Weighted clusters for the spin-1/2 Heisenberg model on the deltoidal trihexagonal lattice with centred squares, J = (1, 1, 1, 1, 1)

Spins 1/2 sit on the infinite deltoidal trihexagonal lattice with centred squares. Its 2D cell has twelve sites (A, B1 to B3, C1, C2, D1 to D6), and B1(−1,1) is B1 shifted by (−1,1) cells. Each cell's 36 bonds form five symmetry classes:
class 1, J₁ = 1: A–B1, A–B1(−1,1), A–B2, A–B2(0,1), A–B3, A–B3(−1,0) (making a connected net)
class 2, J₂ = 1: B1–C1, B1–C2, B2–C1, B2–C2(−1,0), B3–C1(0,1), B3–C2 (making a connected net)
class 3, J₃ = 1: B1–D1, B1–D2, B1–D3, B1–D5, B2–D1, B2–D2(−1,0), B2–D4(−1,0), B2–D6(0,−1), B3–D3(0,1), B3–D4, B3–D5, B3–D6 (spokes, making a connected net)
class 4, J₄ = 1: C1–D1, C1–D3, C1–D6(0,−1), C2–D2, C2–D4, C2–D5 (spokes, making three-arm stars)
class 5, J₅ = 1: A–D1, A–D2(−1,1), A–D3(−1,1), A–D4(−1,0), A–D5, A–D6 (spokes, making six-arm stars)
H = Σ J Sᵢ·Sⱼ counts each bond once, with ħ = 1. Bound the ground-state energy per site, e.

Bounds are rounded outwards (lower ones down, upper ones up). Unless stated otherwise, gaps and percentages come from the printed numbers.

Let c₁, c₂, c₃, c₄, c₅ be the means of ⟨S·S⟩ over each class. Then e = 0.5 c₁ + 0.5 c₂ + c₃ + 0.5 c₄ + 0.5 c₅. Adding angular momenta shows c₁ + c₃ + c₅ ≥ −3/4 on a triangle (A, B2, D1) and c₂ + c₃ + c₄ ≥ −3/4 on a triangle (B2, C1, D1). Multiplying by 0.5 and 0.5 and summing gives e ≥ −0.7500.

Any state bounds e from above. These repeat a unit along the given cell vectors, perhaps with commuting or disjoint gates on top, so that interval arithmetic can evaluate them on the infinite lattice.
optimized unit | repeated by | e ≤
twelve unentangled spins | (1,0) (0,1) | −0.375 + 10⁻⁶
twelve spins with 36 commuting gates exp(−iθSᶻSᶻ), one a bond, in local axes | (1,0) (0,1) | −0.4948
one 12-site cluster | (1,0) (0,1) | −0.4870
one 12-site cluster joined by two 4-site gates | (1,0) (0,1) | −0.5162

For Anderson's cluster bound, spread one cell's total couplings, 6 for c₁, 6 for c₂, 12 for c₃, 6 for c₄ and 6 for c₅, over the matching terms in a cluster, to make an operator W. Averaged over its symmetry copies, ⟨W⟩ = 12e in the ground state, so e ≥ λ/12 for its lowest eigenvalue λ. The weights can be tuned, and other terms added with weights that cancel over equivalent places, since neither changes that average. These are six of 47 clusters tried with tuned weights, each the best trade-off of bound and simplicity in its size range, except V, picked as a weaker contrast:
I, a triangle with three of its nine neighbours: B2, C1, D1, D6(0,−1), A, D4(−1,0)
II, a triangle with five of its nine neighbours: B2, C1, D1, B1, A, D6(0,−1), D3, D4(−1,0)
III, a class-2 bond with nine of its ten neighbours: B1, C1, C2, D1, D3, D2, D5, A, A(1,−1), B2, B3(0,−1)
IV, a class-1 bond with eleven of its 16 neighbours: A, B1, A(1,−1), D1, D5, C1, C2, B2, B3, D2, D3, D6, D4(−1,0)
V, C1 with its six neighbours and six further sites: C1, D1, D3, D6(0,−1), B1, B2, B3(0,−1), A, A(0,−1), A(1,−1), C2, C2(−1,0), C2(0,−1)
VI, a class-1 bond with twelve of its 16 neighbours: A, B1, A(1,−1), D1, D5, C1, C2, B2, B3, B1(−1,1), D2, D3, D6, D4(−1,0)

The table has certified lower bounds on e, with the number of free weights in brackets. The gap is from a row's best bound to the best trial state's energy, relative to that energy's magnitude, 0.5162.
cluster | sites | bonds by class | equal weights | tuned weights | added pair terms | added four-site terms | gap | seconds
I | 6 | 1+1+3+2+2 | −0.7290 | −0.6998 (4) | none free | −0.6997 (6) | 36% | <0.1
II | 8 | 2+2+5+3+2 | −0.7115 | −0.6702 (9) | −0.6687 (13) | −0.6630 (68) | 28% | 0.2
III | 11 | 4+4+6+4+4 | −0.6936 | −0.6277 (7) | −0.6265 (12) | −0.6208 (120) | 20% | 8
IV | 13 | 4+4+8+4+6 | −0.6811 | −0.6104 (9) | −0.6073 (16) | not run | 18% | 2
V | 13 | 6+6+6+3+3 | −0.7118 | −0.6510 (1) | −0.6385 (2) | −0.6371 (5) | 23% | 2
VI | 14 | 5+4+8+4+6 | −0.7102 | −0.6101 (10) | −0.6053 (20) | not run | 17% | 4
On VI, tuned weights close 52% of the gap from −0.7102 and added pair terms 2.5%. The 11 sites of III beat the 13 of V by 0.0163.

Number the sites of IV from 1 to 13. Each row's terms share its weight evenly.
for | terms | equal weight | mean in a ground state of that W | tuned weight
c₁ | 1–2 | 1.5 | −0.080 | 2.39
c₁ | 1–8, 1–9 | 3 | −0.004 | 1.85
c₁ | 2–3 | 1.5 | −0.282 | 1.76
c₂ | 2–6, 2–7 | 3 | −0.120 | 5.04
c₂ | 6–8, 7–9 | 3 | −0.134 | 0.96
c₃ | 2–4, 2–5 | 3 | −0.223 | 5.47
c₃ | 2–10, 2–11 | 3 | 0.014 | 4.41
c₃ | 4–8, 5–9 | 3 | −0.265 | 1.5
c₃ | 8–13, 9–12 | 3 | −0.560 | 0.62
c₄ | 4–6, 5–7 | 3 | −0.191 | 3.53
c₄ | 6–11, 7–10 | 3 | −0.546 | 2.47
c₅ | 1–4, 1–5 | 2 | −0.315 | 3.5
c₅ | 1–12, 1–13 | 2 | −0.131 | 1.36
c₅ | 3–10, 3–11 | 2 | −0.323 | 1.14
Equal weights let c₃ be −0.560 on 8–13 but 0.014 on the equivalent 2–10. Tuning gives these two terms the weights 0.31 and 2.2, and both means become −0.216 in a mixture of the tuned W's lowest states. For total Sᶻ = 1/2, 3/2, 5/2, 7/2, 9/2, W's lowest levels are −7.3239, −7.3208, −7.1001, −6.1648, −4.8918, and no other sector goes below the least of them. With these rounded weights, interval Cholesky factorization proves W ≥ −7.3239, so e ≥ −0.6104.

That optimum still tells apart operators that the lattice makes equivalent. Added terms equalize the sets (a), (b) and (c) in turn, each the best of up to four tried, using five of the seven further free weights.
set | added terms | mean just before its turn | weight
(a) | S·S on 2–12, 2–13 | −0.016 | 0.72
(a) | S·S on 4–9, 5–8 | −0.097 | −0.72
(b) | S·S on 4–5 | 0.121 | −0.95
(b) | S·S on 4–13, 5–12 | 0.151 | 0.4
(b) | S·S on 10–11 | 0.139 | 0.55
(c) | S·S on 4–7, 5–6 | −0.083 | −0.49
(c) | S·S on 6–10, 7–11 | −0.064 | 0.58
(c) | S·S on 6–13, 7–12 | −0.084 | −0.09
The 14 earlier weights are now 2.65, 1.59, 1.76, 5.34, 0.66, 5.37, 4.66, 1.43, 0.54, 3.58, 2.42, 3.2, 1.61, 1.19. With this rounding, W ≥ −7.2891, so e ≥ −0.6075, a gain of 0.0029. With unrounded weights, the three steps bring 61.8%, 21.6% and 16.6% of the gain. The table's −0.6073 comes from a separate certificate, with all 16 free weights tuned to seven decimals.

The best lower bound is the table's entry for VI with added pair terms, whose certificate isn't printed. So −0.6053 ≤ e ≤ −0.5162, which is 0.1412 to 0.2303 below the unentangled state's −0.375.
uncertified mean | optimum of cluster VI | best trial state | difference × coefficient in e
c₁ | −0.1436 | −0.0738 | 0.0349
c₂ | −0.0338 | −0.0421 | −0.0042
c₃ | −0.2024 | −0.2321 | −0.0297
c₄ | −0.4141 | −0.2908 | 0.0617
c₅ | −0.2142 | −0.1617 | 0.0263
The last column adds up to 0.0890, which differs from cluster VI's gap of 0.0891 owing to rounding.

Retuning cluster IV, without added terms, at other values of J₂ gives these bounds, beside some of its uncertified means:
J₂ | e ≥ | c₂
0.25 | −0.6368 | 0.14
0.5 | −0.6222 | 0.10
0.75 | −0.6128 | 0.05
1.25 | −0.6213 | −0.17
1.5 | −0.6529 | −0.32
2 | −0.7433 | −0.40
Used as a trial state at another J₂, the original ground state has energy e + (0.5 c₂)(J₂ − 1), which can't be below that row's bound. Since e ≤ −0.5162, J₂ = 2 gives c₂ ≥ (−0.7433 + 0.5162)/0.5 ≥ −0.455.